Gap of a frustration-free condensate with 3 modes

N bosons with annihilators a, b, c have the Hamiltonian H/N, where H = B₁†B₁ + 2B₂†B₂ + 2B₃†B₃ + 2B₄†B₄ + 2B₅†B₅ + B₆†B₆ and
B₁ = a² − b²
B₂ = a² − bc
B₃ = ab − bc
B₄ = ab − c²
B₅ = ac − bc
B₆ = b² − c²
Bound the least nonzero level Δ as N → ∞.

All bounds are rounded outwards (lower ones down, upper ones up). The percentage width comes from the printed bounds.

H is a sum of positive terms hᵢⱼ, one for each pair of particles. On monomials in the creation operators it acts by differentiation, and is an integer matrix. Two particles: H = [[6,0,0,−2,−2,0], [0,4,0,0,−2,−4], [0,0,2,0,−2,0], [−2,0,0,4,0,−2], [−4,−2,−2,0,6,0], [0,−2,0,−2,0,6]] on a²,ab,ac,b²,bc,c². So a pair term has norm at most 9.825.

Upper bounds. A condensate φ on which every B vanishes has zero energy. Move one boson to an eigenvector of the weighted sum of ∇B∇Bᵀ/|φ|². That state is an eigenstate of H/N up to an error of order 1/√N, so each nonzero eigenvalue x is at least Δ. For example, by amplitudes a:b:c,
1:1:1 has [[18,−8,−10], [−8,14,−6], [−10,−6,16]]/3, x(3x² − 48x + 188) = 0, so Δ ≤ (24 − 2√3)/3 ≤ 6.8453.

Lower bounds. H² sums products of pair terms that coincide (≥ 0), share one particle (T) or are disjoint (R ≥ 0). If T + tR ≥ κH for n particles and some fixed t, averaging over the n-subsets of N particles gives T + tR(n − 3)/(N − 3) ≥ κH(N − 2)/(n − 2). For large N the left side is at most H², so Δ ≥ κ/(n − 2). For n = 3, κ is the least generalized eigenvalue away from the zero mode. On the class of connected states on which H acts:
a³,a²b,a²c,ab²,abc,ac²,b³,b²c,bc²,c³: H = [[18,0,0,−2,−2,0,0,0,0,0], [0,14,0,0,−2,−4,−6,−4,0,0], [0,0,10,0,−2,0,0,−2,−4,0], [−6,0,0,12,0,−2,0,−4,−4,0], [−12,−4,−4,0,12,0,0,−4,−4,−12], [0,−4,0,−2,0,10,0,0,−4,0], [0,−2,0,0,0,0,12,0,−2,0], [0,−4,−2,−4,−2,0,0,16,0,−6], [0,0,−4,−4,−2,−4,−6,0,18,0], [0,0,0,0,−2,0,0,−2,0,18]], T = [[216,0,0,−40,−36,0,0,16,16,24], [0,144,8,8,−28,−56,−96,−64,32,48], [0,8,64,24,−20,8,24,−24,−56,24], [−120,8,24,112,20,−8,0,−72,−72,24], [−216,−56,−40,40,136,16,48,−40,−64,−216], [0,−56,8,−8,8,72,48,24,−72,0], [0,−32,8,0,8,16,96,0,−40,0], [48,−64,−24,−72,−20,24,0,184,16,−120], [48,32,−56,−72,−32,−72,−120,16,240,0], [24,16,8,8,−36,0,0,−40,0,216]], κ = 2.802
So Δ ≥ 2.80.

Lower bounds on Δ as n grows. Knabe's version uses only the n-particle gap ε and the pair term's norm, and the other columns are κ/(n − 2):
n | largest matrix | gap ε of H ≥ | Knabe (ε − 9.825)/(n − 2) | t = 0 | t = 1 | t = 100 | seconds
3 | 10 | 7.108 | none | 2.80 | 2.80 | 2.80 | 0.02
4 | 15 | 15.58 | 2.8775 | 3.68 | 5.37 | 6.814 | 0.02
5 | 21 | 25.93 | 5.36 | 4.42 | 5.92 | 6.830 | 0.03
7 | 36 | 39.81 | 5.997 | 5.03 | 6.31 | 6.8378 | 0.03
10 | 66 | 60.45 | 6.32 | 5.44 | 6.52 | 6.8410 | 0.04
15 | 136 | 94.74 | 6.53 | 5.72 | 6.65 | 6.8428 | 0.09
25 | 351 | 163.2 | 6.66 | 5.92 | 6.73 | 6.8439 | 0.6

So 6.8439 ≤ Δ ≤ 6.8453, a width of 0.020% of the upper bound. A worst state (uncertified) at n = 25, t = 100 has mean composition 32:35:33%, against 33:33:33% (100% in all before rounding) for the best condensate above.